Model of an ion on its first red and second blue sidebands: which of two sectors lies lower

A doublet (σz = ±1, σ₊ = σ₋† = |↑⟩⟨↓|) couples to an untruncated oscillator a. In units of a's quantum,
H = a†a + 1.5σz + 0.8(aσ₊ + a†σ₋) + 0.3(a†²σ₊ + a²σ₋).
E₁ is the lowest energy among the states that H connects to |0,↓⟩ (no quanta), and E₂ the same for |0,↑⟩. Enclose E₂ − E₁.

Bounds are rounded outwards (lower ones down, upper ones up), and pivots are rounded down. Gaps come from the printed numbers.

First sector. aσ₊ annihilates |0,↓⟩, and a†²σ₊ and a†σ₋ alternately generate |0,↓⟩, |2,↑⟩, |3,↓⟩, |5,↑⟩, |6,↓⟩, …. In this chain d(n) = ⟨n|H|n⟩ and β(n) = ⟨n−1|H|n⟩², counting sites from 0.
|3j,↓⟩: d(2j) = 3j − 1.5, β(2j) = 0.64(3j).
|3j+2,↑⟩: d(2j+1) = (3j+2) + 1.5 = 3j + 3.5, β(2j+1) = 0.09(3j+2)(3j+1).
Thus d = −1.5, 3.5, 1.5, 6.5, 4.5, 9.5, 7.5, 12.5, … and β = 0, 0.18, 1.92, 1.8, 3.84, 5.04, 5.76, 9.9, ….

Second sector. a²σ₋ annihilates |0,↑⟩, and a†σ₋ and a†²σ₊ alternately generate |0,↑⟩, |1,↓⟩, |3,↑⟩, |4,↓⟩, |6,↑⟩, ….
|3j,↑⟩: d(2j) = 3j + 1.5, β(2j) = 0.09(3j)(3j−1).
|3j+1,↓⟩: d(2j+1) = (3j+1) − 1.5 = 3j − 0.5, β(2j+1) = 0.64(3j+1).
Thus d = 1.5, −0.5, 4.5, 2.5, 7.5, 5.5, 10.5, 8.5, … and β = 0, 0.64, 0.54, 2.56, 2.7, 4.48, 6.48, 6.4, ….

In the first sector, ψ = (20, −2, 1) has Σψ² = 405 and Σdψ² = −600 + 14 + 1.5 = −584.5, and the links subtract 2(40√0.18 + 2√1.92) ≥ 39.48, so ⟨H⟩ ≤ (−584.5 − 39.48)/405 ≤ −1.54. For any weight q > 0, a link can lower the energy by at most qψ(n)² + (β/q)ψ(n−1)², by a completed square. So H ≥ diag R, with R(n) = d(n) − q(n) − β(n+1)/q(n+1) and q(0) = 0. In the second sector, q(2j) = 0.625(3j) and q(2j+1) = 0.625(3j+1) give
R(2j) = 3j + 1.5 − 0.625(3j) − 1.024 = 1.125j + 0.476,
R(2j+1) = 3j − 0.5 − 0.625(3j+1) − 0.144(3j+2) = 0.693j − 1.413.
Beyond site 3, R(n) ≥ R(5) = −0.027 ≥ x = −0.89, so there the pivots of H − x, eliminated inwards by p(n) = d(n) − x − β(n+1)/p(n+1), are at least q(n). From q(4) = 3.75, rounding down:
p(3): 3.39 − 2.7/3.75 → 2.67
p(2): 5.39 − 2.56/2.67 → 4.431
p(1): 0.39 − 0.54/4.431 → 0.268
p(0): 2.39 − 0.64/0.268 → 0.001
All are positive, so E₂ ≥ −0.89 > −1.54 ≥ E₁.

Conversely, for E₂, ψ = (17, −50, 8, −4) has Σψ² = 2869 and Σdψ² = 433.5 − 1250 + 288 + 40 = −488.5, and the links subtract 2(850√0.64 + 400√0.54 + 32√2.56) ≥ 2050.2, so ⟨H⟩ ≤ (−488.5 − 2050.2)/2869 ≤ −0.884. For E₁, q(2j) = 0.8(3j) and q(2j+1) = 0.8(3j+2) give
R(2j) = 3j − 1.5 − 0.8(3j) − 0.1125(3j+1) = 0.2625j − 1.6125,
R(2j+1) = 3j + 3.5 − 0.8(3j+2) − 0.8 = 0.6j + 1.1.
Beyond site 3, R(n) ≥ R(4) = −1.0875 ≥ x = −1.543, and from q(4) = 4.8:
p(3): 8.043 − 3.84/4.8 → 7.243
p(2): 3.043 − 1.8/7.243 → 2.794
p(1): 5.043 − 1.92/2.794 → 4.355
p(0): 0.043 − 0.18/4.355 → 0.001
Hence 0.65 ≤ E₂ − E₁ ≤ −0.884 + 1.543 = 0.659.

With more digits, and the two gaps' sum relative to the splitting of about 0.654:
last site kept | E₁ | E₂ | both gaps/splitting | decided | time
1 | [−1.5425, −1.5357] | [−1.04, −0.78] | 0.41 | yes | 5 ms
2 | [−1.5419, −1.5408] | [−0.892, −0.870] | 0.035 | yes | 5 ms
3 | [−1.541343, −1.541286] | [−0.8897, −0.8850] | 0.0073 | yes | 6 ms
4 | [−1.5413373, −1.5413299] | [−0.88707, −0.88678] | 4.5e-4 | yes | 6 ms
5 | [−1.54133427, −1.54133392] | [−0.887016, −0.886969] | 7.2e-5 | yes | 6 ms
So 0.654317 ≤ E₂ − E₁ ≤ 0.654366 from the last row, against 1 without the coupling. The last row's upper states have ⟨a†a⟩ ≈ 0.0261 and ⟨σz⟩ ≈ −0.981, against ⟨a†a⟩ ≈ 0.968 and ⟨σz⟩ ≈ −0.758 (uncertified).

With the couplings scaled by λ:
λ | E₂ − E₁
0.25 | [0.975, 0.976]
0.5 | [0.905, 0.906]
0.75 | [0.796, 0.797]
1 | [0.654, 0.655]
1.25 | [0.486, 0.487]
1.5 | [0.295, 0.296]
2 | [−0.0441, −0.0440]
Both levels are continuous in λ, so they cross between λ = 1.5 and 2.